A moment bootstrap for the spinless t–V model on a two-dimensional net with pentagons, 8-rings and three sites per cell at n = 1/2

Spinless fermions move on an infinite two-dimensional lattice with sites A, B and C in each cell. Each cell's bonds, with the far end's cell offset in brackets, are of four types:
  α: A–B, A–C(1,1)
  β: B–C
  γ: A–A(1,0)
  δ: C–B(1,1)
Coordination numbers are 4 for A, and 3 for B and C.

  H = Σ_bonds [−t T_ij + V q_i q_j],

with T_ij = c†_i c_j + h.c. and q_i = n_i − ½. Here t = 1 and V = 1.5. There are n = 1/2 fermions per site, or 3/2 per cell, and e is the ground-state energy per site. Which families of operators raise the lower bound on e most?

Bounds on e are rounded outwards (lower ones down, upper ones up). Gaps and percentages come from the rounded bounds.

For any operators O_a, the matrix ⟨O_a† O_b⟩ is positive semidefinite. The expectation values (moments) of a ground state averaged over the symmetries of H obey this. So the least energy of all symmetric moments that do, and that have the given density, is a lower bound, which a sum of squares certifies. Sites are named by position, so B10 is site B of cell (1,0). The equations of motion
  [c(A10), H] = −[c(A00) + c(B10) + c(A20) + c(C21)] + 1.5 [q(A00) + q(B10) + q(A20) + q(C21)] c(A10),
  [c(B11), H] = −[c(C00) + c(A11) + c(C11)] + 1.5 [q(C00) + q(A11) + q(C11)] c(B11)
suggest which O to try.

Positive density matrices on single bonds, kept throughout, give e ≥ −2.2917. At that optimum the amplitudes g = ⟨c†_i c_j⟩ around site A have Σg² = 4 × 0.500² ≈ 1.000, above Pauli's limit ⟨n⟩(1 − ⟨n⟩) = 0.500 × 0.500 ≈ 0.250. Operators are taken from windows: those of radius 0 to 3, counted in bonds, around the sites C00 B11 hold 2, 6, 15 and 33 sites. Taking as O every c_i and c†_i in the largest window gives −1.4350. With windows of radius 0, 1, 2 and 3 this bound is −2.2917, −1.7749, −1.4666 and −1.4350.

Upper bounds come from trial states. Uncorrelated sites, filled at random, have energy 0. A Hartree–Fock state with about equal densities on equivalent sites gives e ≤ −0.9303. Separate strips holding 9/10 of the bonds, in matrix-product states of bond dimension 120, give e ≤ −0.9190. A gap is the distance from a lower bound to −0.9303, relative to the energy 0.9303 gained over the uncorrelated sites.

Each round now tries every remaining family and keeps the best. One-site operators fill the window of radius 3, and the others that of radius 2, which has 17 bonds. Here a pair i, j is a bond; a triple i, j, k is any three connected sites; l is two bonds from i. Adjoints are included. The 6-site ρ is the density matrix of the sites A00 B00 C00 A10 B11 C11. A ground state also has ⟨[H, O]⟩ = 0, which is tried for number-conserving O of low degree whose equation needs no new moments. Trials above a size limit were skipped. Each entry is the rise of the rounded lower bound, in percent of the distance 0.5047 from −1.4350 to the upper bound, and 0 stands for anything under 0.05.
family | new moments at first | round 1 | round 2 | round 3 | round 4
{n_i, c†_i c_j} | 244 | 54.0 | 6.3 | not tried | not tried
c_i c_j | 39 | 2.4 | 0 | 0 | 0
q_i c_j | 329 | 66.6 | kept | kept | kept
q_i q_j | 40 | 0 | 0 | 0 | 0
c†_i c_j c_k | 1272 | 0 | not tried | not tried | not tried
q_i q_j c_k | 1474 | 61.1 | not tried | not tried | not tried
c_i c_j c_k | 168 | 0 | 0 | 0.1 | 0.1
c†_i c_l | 209 | 0 | 0.4 | not tried | not tried
c_i c_l | 112 | 0 | 0 | 0 | 0
q_i c_l | 737 | 1.2 | 9.7 | kept | kept
6-site ρ | 252 | 48.7 | 5.8 | not tried | not tried
⟨[H, O]⟩ = 0 | 0 | no equations | 0.3 | 0.3 | kept
Once q_i c_j is in, the gain from q_i c_l grows from 1.2% to 9.7%. Most of what {n_i, c†_i c_j} offered in round 1 is also supplied by q_i c_j. Most of what 6-site ρ offered in round 1 is also supplied by q_i c_j.

In the ladder each row adds to those above it. The last columns are some uncertified means at one optimum. Sums and limits use their unrounded values.
added | moments | largest matrix | seconds for this solve alone | lower bound | gap | T_ij on α | q_i q_j on α | T_ij on β | T_ij on γ | T_ij on δ | Σg² | Pauli's limit
bonds only | 10 | 2 | <0.1 | −2.2917 | 146% | 1.000 | −0.250 | 1.000 | 1.000 | 1.000 | 1.000 | 0.250
c_i | 80 | 33 | <0.1 | −1.4350 | 54% | 0.445 | −0.250 | 0.441 | 0.473 | 0.625 | 0.211 | 0.250
q_i c_j | 409 | 67 | 0.2 | −1.0990 | 18% | 0.397 | −0.148 | 0.462 | 0.405 | 0.489 | 0.161 | 0.250
q_i c_l | 1439 | 125 | 2 | −1.0500 | 13% | 0.414 | −0.115 | 0.432 | 0.421 | 0.561 | 0.174 | 0.250
⟨[H, O]⟩ = 0 | 1439 | 125 | 2 | −1.0485 | 13% | 0.412 | −0.115 | 0.438 | 0.411 | 0.563 | 0.169 | 0.250
c_i c_j c_k | 1549 | 125 | 3 | −1.0479 | 13% | 0.410 | −0.113 | 0.436 | 0.414 | 0.569 | 0.170 | 0.250

From the bound −1.0479 after round 4, leaving out c_i costs 0.1224; q_i c_j costs 0.1047; q_i c_l costs 0.0496; ⟨[H, O]⟩ = 0 costs 0.0016; c_i c_j c_k costs 0.0006.

The gap 0.1176 of the best bound splits among the terms of H by the difference of their uncertified means:
term | coefficient per site | mean in the bound | in the best trial state | part of the gap
T_ij on α bonds | −2/3 | 0.4101 | 0.4111 | −0.0007
q_i q_j on α bonds | 1 | −0.1135 | −0.0423 | 0.0712
T_ij on β bonds | −1/3 | 0.4361 | 0.4626 | −0.0088
q_i q_j on β bonds | 0.5 | −0.1031 | −0.0535 | 0.0248
T_ij on γ bonds | −1/3 | 0.4143 | 0.4612 | −0.0156
q_i q_j on γ bonds | 0.5 | −0.1252 | −0.0532 | 0.0360
T_ij on δ bonds | −1/3 | 0.5695 | 0.6159 | −0.0155
q_i q_j on δ bonds | 0.5 | −0.1471 | −0.0948 | 0.0262

Result: −1.0479 ≤ e ≤ −0.9303, a gap of 13%.